The one-dimensional soft-Coulomb model of [He–H–He–H]³⁺

Three electrons on a continuous line repel by w(r) = 1/√(r² + 0.25), in atomic units. Fixed nuclei of charges 2, 1, 2 and 1 at x = −6, −2, 2 and 6 attract each with v(x) = −2/√((x + 6)² + 0.25) − 1/√((x + 2)² + 0.25) − 2/√((x − 2)² + 0.25) − 1/√((x − 6)² + 0.25). E is the lowest doublet, and E′ the lowest quartet. Nuclear repulsion is not included.

Bounds, including those on v, orbital energies and Onsager's cost, are rounded outwards (lower ones down, upper ones up). Gaps come from the printed numbers.

Cutting the line at ±12 with Neumann conditions can only lower E, and v ≥ −0.631 outside. With one, two or three electrons out there, their repulsion dropped and the rest bounded as below, the energy is at least −6.578 − 0.631 = −7.209, −3.436 − 2 × 0.631 = −4.698 or −3 × 0.631 = −1.893. So a lower bound for |x| < 12 holds on the whole line, up to −7.209.

At the nuclei, v(−6) = −4 − 1/√16.25 − 2/√64.25 − 1/√144.25 = −4.581, v(−2) = −2/√16.25 − 2 − 2/√16.25 − 1/√64.25 = −3.117, v(2) = −2/√64.25 − 1/√16.25 − 4 − 1/√16.25 = −4.746 and v(6) = −2/√144.25 − 1/√64.25 − 2/√16.25 − 2 = −2.787. Inside the cuts, orbitals 1 to 8 have energies of at least −3.436, −3.269, −2.338, −2.031, −1.879, −1.742, −1.433, −1.205. Dropping w gives E ≥ −2 × 3.436 − 3.269 = −10.141.

Onsager: w is positive definite, so the three electrons with countercharges 0.9, 0.2, 1.1 and 0.1 at −6, −2, 2 and 6 have energy ≥ 0, self-terms included. In place of their repulsion, v becomes −1.1/√((x + 6)² + 0.25) − 0.8/√((x + 2)² + 0.25) − 0.9/√((x − 2)² + 0.25) − 0.9/√((x − 6)² + 0.25), at a cost of ½(3 + 0.9² + 0.2² + 1.1² + 0.1²)w(0) + 0.51w(4) + 1.01w(8) + 0.09w(12) ≤ 5.331. The new levels inside the cuts give E ≥ −2 × 1.720 − 1.626 − 5.331 = −10.397, worse than dropping w.

A preliminary trial state gives E ≤ −8.57. Bazley's inequality w ≥ P[P(w + c)⁻¹P]⁻¹P − c holds for any projection P and shift c > 0. If P keeps the orbital products with energy under the cutoff −8.57 + 3c, all others stay at or above −8.57, and a finite matrix gives the bound. Projected singly, the pairs in the orbitals (1,1,2), even or odd under exchange, would trade means for harmonic means:
pair | number | ⟨w⟩ | 1/⟨1/(w + 0.2)⟩ − 0.2
(1,1) even | 1 | 1.375 | 1.216
(1,2) odd | 1.5 | 0.127 − 7×10⁻⁸ ≈ 0.127 | 0.126
(1,2) even | 0.5 | 0.127 + 7×10⁻⁸ ≈ 0.127 | 0.126
First order is about −10.141 + 1.375 + 1.5 × 0.127 + 0.5 × 0.127 ≈ −8.512. The cutoff −7.97 keeps 23 doublets and gives −8.665. The best trial state's main configurations in the first eight orbitals have these uncertified weights.
orbitals | energy | in that matrix's lowest state | in the best trial state
(1,1,2) | −2 × 3.436 − 3.269 = −10.141 | 0.9792 | 0.9437
(1,2,3) | −3.436 − 3.269 − 2.338 = −9.043 | 0.0094 | 0.0192
(1,2,7) | −3.436 − 3.269 − 1.433 = −8.138 | 0.0051 | 0.0111
(1,2,4) | −3.436 − 3.269 − 2.031 = −8.736 | 0.0045 | 0.0076
(1,2,8) | −3.436 − 3.269 − 1.205 = −7.910 | left out | 0.0037
(1,2,5) | −3.436 − 3.269 − 1.879 = −8.584 | 0.0009 | 0.0023
(2,5,5) | −3.269 − 2 × 1.879 = −7.027 | left out | 0.0021
all others | – | 0.0009 | 0.0103

Rayleigh–Ritz with walls at ±12 gives upper bounds, and gaps are relative to w's effect, 1.56.
c | cutoff | Neumann states | lower | upper | gap | time
0.2 | −7.97 | 23 | −8.67 | −8.54 | 8.3% | 50 ms
0.5 | −7.07 | 71 | −8.631 | −8.561 | 4.5% | 60 ms
1 | −5.57 | 268 | −8.603 | −8.577 | 1.7% | 0.11 s
2 | −2.57 | 1449 | −8.5907 | −8.5831 | 0.49% | 1.4 s
So −8.5907 ≤ E ≤ −8.5831. The trial state has ⟨Σw⟩ ≈ 1.45 and largest natural occupations 1.983, 1.000, 0.014, 0.003, with 1.00, 0.03, 1.95 and 0.02 electrons nearest to x = −6, −2, 2 and 6.

The same method encloses the other state.
state | bound without w (inside the cuts) | main orbitals and weight | lower | upper | minus E
lowest quartet | −9.043 | (1,2,3), 99% | −8.381868 | −8.381834 | [0.201232, 0.208866]

Moving the four nuclei gives:
spacings | nuclear repulsion | that plus E | E′ − E
3, 3, 3 | 6w(3) + 5w(6) + 2w(9) = 3.0251 | [−6.248, −6.236] | [0.25832, 0.27060]
3.5, 3.5, 3.5 | 6w(3.5) + 5w(7) + 2w(10.5) = 2.5998 | [−6.280, −6.267] | [0.21731, 0.23041]
4, 4, 4 | 6w(4) + 5w(8) + 2w(12) = 2.27872 | [−6.3120, −6.3043] | [0.201232, 0.208866]
4.5, 4.5, 4.5 | 6w(4.5) + 5w(9) + 2w(13.5) = 2.0279 | [−6.361, −6.334] | [0.18771, 0.21475]
5.5, 5.5, 5.5 | 6w(5.5) + 5w(11) + 2w(16.5) = 1.6617 | [−6.422, −6.393] | [0.18168, 0.21070]
The total falls at each step outwards.